Uncertainty principles compared for a Coulomb-plus-linear potential in three dimensions

(a) A particle in three dimensions has H = −∇² + V with V = r/2 − 1/r (ħ²/2m = 1). E₀ is its lowest energy with angular momentum ℓ = 3. Find which inequalities for the kinetic energy T bound E₀, and how well.
(b) As in (a), with V = 9r − 1/r.

Bounds are rounded outwards (lower ones down, upper ones up). Gaps and percentages come from the rounded numbers as printed.

(a) Writing ψ = r³Yf(r), with Y a spherical harmonic, makes f a radial function in 9 dimensions, with ∇²f = f″ + 8f′/r and weight r⁸.

The radial field r^q has divergence (q + 8)r^(q − 1), so Cauchy–Schwarz gives 4T⟨r^(2q)⟩ ≥ (q + 8)²⟨r^(q − 1)⟩². The power means ⟨r^k⟩^(1/k) grow with k.

Hardy, q = −1. T ≥ (49/4)⟨1/r²⟩, so H ≥ U = r/2 − 1/r + 49/(4r²), and
  r²(U − 123/50) = r³/2 − 123r²/50 − r + 49/4 = (r − 7/2)²(r/2 + 311/336) + (961/8400)(r − 175/62)² ≥ 0
gives E₀ ≥ 123/50 = 2.46.

Coulomb, q = 0. With s = 1/⟨1/r⟩, T ≥ 16/s², while ⟨r⟩ ≥ s and ⟨1/r⟩ = 1/s. So ⟨H⟩ ≥ F = s/2 − 1/s + 16/s², and
  s²(F − 505/184) = s³/2 − 505s²/184 − s + 16 = (s − 23/6)²(s/2 + 601/552) + 1/864 ≥ 0
gives E₀ ≥ 505/184 > 2.7445.

Heisenberg, q = 1. With s = √⟨r²⟩, T ≥ 81/(4s²). But ⟨r⟩ ≤ s and ⟨1/r⟩ ≥ 1/s point the wrong way for r/2 and −1/r, so the minimum of s/2 − 1/s + 81/(4s²), about 3.010, is not shown to be a bound. Numerically it lies above E₀.

Sharing T. A share α holds off the attraction, as αT − ⟨1/r⟩ ≥ −1/(64α) by q = 0, and the rest uses q = 1/2, with s = ⟨r⟩ and T ≥ 289/(16s²). The best share is near 0.12. For α = 1/8 the rest is at least F = s/2 + 2023/(128s²), and
  s²(F − 239/80) = s³/2 − 239s²/80 + 2023/128 = (s − 4)²(s/2 + 23/48) + (8/15)(s − 125/32)² ≥ 0
gives E₀ ≥ −1/8 + 239/80 = 229/80 = 2.8625.

Upper bound. The mean energy of any trial state is at least E₀. The state f = e^(−a²r²/2) has ⟨rⁿ⁺²⟩/⟨rⁿ⟩ = (n + 9)/(2a²) and ⟨r⟩ = 128/(35√π·a), and kinetic energy 9a²/2. So ⟨H⟩ = 9a²/2 + 64/(35√π·a) − 32a/(35√π), which has a minimum near a = 0.506, and a = 1/2 gives E₀ ≤ 9/8 + 128/(35√π) − 16/(35√π) = 9/8 + 16/(5√π) < 2.9305.

A more flexible state does better. Take f = (1 + 3r/4)φ with φ = r² e^(−7r/4), so that f′/φ = −21r/16 + 1/2 + 2/r. Averaging over the normalized φ², ⟨rⁿ⁺¹⟩/⟨rⁿ⟩ = 2(n + 13)/7, so ⟨1/r²⟩ = 49/528, ⟨1/r⟩ = 7/24, ⟨r⟩ = 26/7, ⟨r²⟩ = 104/7 and ⟨r³⟩ = 3120/49. Then
  norm = ⟨9r²/16 + 3r/2 + 1⟩ = 117/14 + 39/7 + 1 = 209/14
  kinetic = ⟨441r²/256 − 21r/16 − 5 + 2/r + 4/r²⟩ = 819/32 − 39/8 − 5 + 7/12 + 49/132 = 5869/352
  potential = ⟨9r³/32 + 3r²/4 − r/16 − 3/2 − 1/r⟩ = 1755/98 + 78/7 − 13/56 − 3/2 − 7/24 = 3973/147
and E₀ ≤ (5869/352 + 3973/147)/(209/14) < 2.9274.

So 2.8625 ≤ E₀ ≤ 2.9274, a gap of 5.6% of the kinetic energy (1.15). Numerically (uncertified) E₀ ≈ 2.92342. On the same scale the lower bounds 2.4600, 2.7445 and 2.8625 miss it by 40%, 16% and 5.3%, and the upper bounds 2.9305 and 2.9274 by 0.62% and 0.35%.

(b) Hardy, q = −1. T ≥ (49/4)⟨1/r²⟩, so H ≥ U = 9r − 1/r + 49/(4r²), and
  r²(U − 145/8) = 9r³ − 145r²/8 − r + 49/4 = (r − 11/8)²(9r + 255/64) + (169/64)(r − 139/104)² ≥ 0
gives E₀ ≥ 145/8 > 18.12.

Coulomb, q = 0. With s = 1/⟨1/r⟩, T ≥ 16/s², while ⟨r⟩ ≥ s and ⟨1/r⟩ = 1/s. So ⟨H⟩ ≥ F = 9s − 1/s + 16/s², and
  s²(F − 179/9) = 9s³ − 179s²/9 − s + 16 = (s − 3/2)²(9s + 64/9) + s/12 ≥ 0
gives E₀ ≥ 179/9 > 19.88.

Heisenberg, q = 1. With s = √⟨r²⟩, T ≥ 81/(4s²). But ⟨r⟩ ≤ s and ⟨1/r⟩ ≥ 1/s point the wrong way for 9r and −1/r, so the minimum of 9s − 1/s + 81/(4s²), about 21.68, is not shown to be a bound. Numerically it lies above E₀.

Sharing T. A share α holds off the attraction, as αT − ⟨1/r⟩ ≥ −1/(64α) by q = 0, and the rest uses q = 1/2, with s = ⟨r⟩ and T ≥ 289/(16s²). The best share is near 0.046. For α = 1/20 the rest is at least F = 9s + 5491/(320s²), and
  s²(F − 843/40) = 9s³ − 843s²/40 + 5491/320 = (s − 19/12)²(9s + 573/200) + (114/25)(s − 71/48)² ≥ 0
gives E₀ ≥ −5/16 + 843/40 = 1661/80 > 20.76.

Upper bound. The state f = e^(−a²r²/2) has ⟨rⁿ⁺²⟩/⟨rⁿ⟩ = (n + 9)/(2a²) and ⟨r⟩ = 128/(35√π·a), and kinetic energy 9a²/2. So ⟨H⟩ = 9a²/2 + 1152/(35√π·a) − 32a/(35√π), which has a minimum near a = 1.29, and a = 13/10 gives E₀ ≤ 1521/200 + 2304/(91√π) − 208/(175√π) < 21.22.

A more flexible state does better. Take f = (1 − r/4)φ with φ = r^(9/4) e^(−15r/4), so that f′/φ = 15r/16 − 73/16 + 9/(4r). Averaging over the normalized φ², ⟨rⁿ⁺¹⟩/⟨rⁿ⟩ = (2n + 27)/15, so ⟨1/r²⟩ = 9/23, ⟨1/r⟩ = 3/5, ⟨r⟩ = 9/5, ⟨r²⟩ = 87/25 and ⟨r³⟩ = 899/125. Then
  norm = ⟨r²/16 − r/2 + 1⟩ = 87/400 − 9/10 + 1 = 127/400
  kinetic = ⟨225r²/256 − 1095r/128 + 6409/256 − 657/(32r) + 81/(16r²)⟩ = 783/256 − 1971/128 + 6409/256 − 1971/160 + 729/368 = 34703/14720
  potential = ⟨9r³/16 − 9r²/2 + 143r/16 + 1/2 − 1/r⟩ = 8091/2000 − 783/50 + 1287/80 + 1/2 − 3/5 = 4373/1000
and E₀ ≤ (34703/14720 + 4373/1000)/(127/400) < 21.20.

So 20.76 ≤ E₀ ≤ 21.20, a gap of 5.9% of the kinetic energy (7.51). Numerically (uncertified) E₀ ≈ 21.186. On the same scale the lower bounds 18.12, 19.88 and 20.76 miss it by 41%, 17% and 5.7%, and the upper bounds 21.22 and 21.20 by 0.45% and 0.19%.